The equation of state of the attractive Hubbard model on a two-dimensional net with four-rings and four sites per cell

Spin-½ electrons move on an infinite two-dimensional lattice with sites A, B, C and D in each cell. Each cell's bonds, with the far end's cell offset in brackets, are of five types:
  α: A–B, B–D(0,1)
  β: A–D
  γ: B–C, B–C(1,1)
  δ: C–D, A–C(1,0)
  ζ: C–C(0,1)
Coordination numbers are 3 for A and D, 4 for B, and 6 for C.

  H = −Σ_bonds t T_ij + Σ_sites U d_i,

with T_ij = Σ_σ (c†_iσ c_jσ + h.c.), n_i = n_i↑ + n_i↓ and d_i = n_i↑ n_i↓. Here t = 1 and U = −3. Let e(n) be the ground-state energy per site at n electrons per site. What do bounds on it prove about the chemical potential, the charge gap at n = 1/2 and phase separation?

Bounds are rounded outwards (lower ones down, upper ones up), and the lines' intercepts down. Percentages come from the printed numbers.

Lower bounds come from Anderson's argument. In a symmetry-averaged state equivalent terms have equal means, so one cell of H − μ Σ n_i has the same mean as any cluster operator h with the same total coefficient for each type of term. That mean is at least the lowest level of h over all particle numbers, or the sum of these if several clusters share h. The equivalent sites are A ~ D. The coefficients are optimized on the sites A00 B00 C00 D00 (I) and A00 B00 C10 C11 (II), and then on B00 C00 A01 B01 C01 D01 C11 C12, there with T_ij and S_i·S_j allowed on further pairs (S_i the spin at i), in 5 s a point. Sites are named by position, so B10 is site B of cell (1,0). Upper bounds are from mean-field states or strips in matrix-product states of bond dimension up to 64. The gap between the two is given relative to the energy that the upper bound gains over uncorrelated sites, filled at random so as to minimize just the on-site terms.

At n = 1/2, with sites numbered from 1 as listed, the coefficients on four sites, at μ = −2.76, round to
  h on I = −0.2 T_12 − T_14 + 0.02 T_23 − 0.9 T_34 − 1.15 d_1 − 2.07 d_4 + 0.27 d_2 − 0.42 d_3 + 1.38 n_1 + 2.36 n_4 − 0.04 n_2 + 0.84 n_3.
  h on II = −1.8 T_12 − 2.02 T_24 − 1.1 T_13 − T_34 − 2.78 d_1 − 3.27 d_2 − 0.86 d_3 − 1.72 d_4 + 1.78 n_1 + 2.8 n_2 + 0.38 n_3 + 1.54 n_4.
With 0, 1, 2, … electrons the lowest levels are about 0.00, −0.083, −0.083, −0.084, 0.11, 0.99, 1.53, 4.05, 5.71 on I; 0.00, −1.36, −3.353, −2.79, −2.88, −1.85, −1.87, 1.78, 4.37 on II. The proved minima give e ≥ [−0.0843 − 3.3535 − 2.76 × 2]/4 ≥ −2.240.

The table's other lower bounds, including all those on 8 sites, come from separate certificates that are not shown. Unless stated otherwise, what follows uses the better lower bound in each row. Each certificate holds at every density, as a line of slope μ below e(n).
n | lower bound, 4 sites | lower bound, 8 sites | upper bound | uncorrelated sites | gap | the better bound's line
1/4 | −1.212 | −1.097 | −0.890 | −0.375 | 40% | −0.212 − 3.543n
1/2 | −2.240 | −1.834 | −1.520 | −0.750 | 41% | −0.648 − 2.373n
3/4 | −2.640 | −2.389 | −2.024 | −1.125 | 41% | −0.861 − 2.038n
1 | −3.035 | −2.858 | −2.438 | −1.500 | 45% | −1.358 − 1.5n
5/4 | −3.390 | −3.139 | −2.774 | −1.875 | 41% | −1.937 − 0.962n
Exactly, e(0) = 0 and e(2) = −3.

Since e is convex, its slopes on either side of n lie between those of any chords to a lower and a higher density. The best chords give:
  n = 1/4: μ ≥ (−1.097 − 0)/0.25 ≥ −4.39 and μ ≤ (−2.024 + 1.097)/0.5 ≤ −1.85
  n = 1/2: μ ≥ (−1.834 − 0)/0.5 ≥ −3.67 and μ ≤ (−2.774 + 1.834)/0.75 ≤ −1.25
  n = 3/4: μ ≥ (−2.389 + 0.890)/0.5 ≥ −3.00 and μ ≤ (−2.774 + 2.389)/0.5 ≤ −0.77
  n = 1: μ ≥ (−2.858 + 0.890)/0.75 ≥ −2.63 and μ ≤ (−3 + 2.858) ≤ −0.14
  n = 5/4: μ ≥ (−3.139 + 1.520)/0.75 ≥ −2.16 and μ ≤ (−3 + 3.139)/0.75 ≤ 0.19
The charge gap at n = 1/2, the jump of the slope, is at most −1.25 + 3.67 = 2.42. Chords cannot show that it is positive.

If two densities coexist, e is linear between them. That rules out these pairs, and any that enclose them:
  0 and 3/4: mixed with weights 2/3 and 1/3, they have energy at least −0.797, but e(1/4) ≤ −0.890;
  3/4 and 2: mixed with weights 3/5 and 2/5, they have energy at least −2.634, but e(5/4) ≤ −2.774.

At a given μ the density minimizes e − μn. A line a + sn and a trial value Φ of e − μn then require a + (s − μ)n ≤ Φ.
  At μ = −3 the state with n = 1/4 reaches −0.140, so n ≤ (−0.140 + 0.861)/(−2.038 + 3) ≤ 0.75.
  At μ = −2.5 the state with n = 1/2 reaches −0.270, so n ≥ (−0.270 + 0.212)/(−3.543 + 2.5) ≥ 0.05 and n ≤ (−0.270 + 1.937)/(−0.962 + 2.5) ≤ 1.09.
  At μ = −2 the state with n = 3/4 reaches −0.524, so n ≥ (−0.524 + 0.212)/(−3.543 + 2) ≥ 0.20 and n ≤ (−0.524 + 1.937)/(−0.962 + 2) ≤ 1.37.
  At μ = −1.5 the state with n = 1 reaches −0.938, so n ≥ (−0.938 + 0.212)/(−3.543 + 1.5) ≥ 0.35 and n ≤ (−0.938 + 1.937)/(−0.962 + 1.5) ≤ 1.86.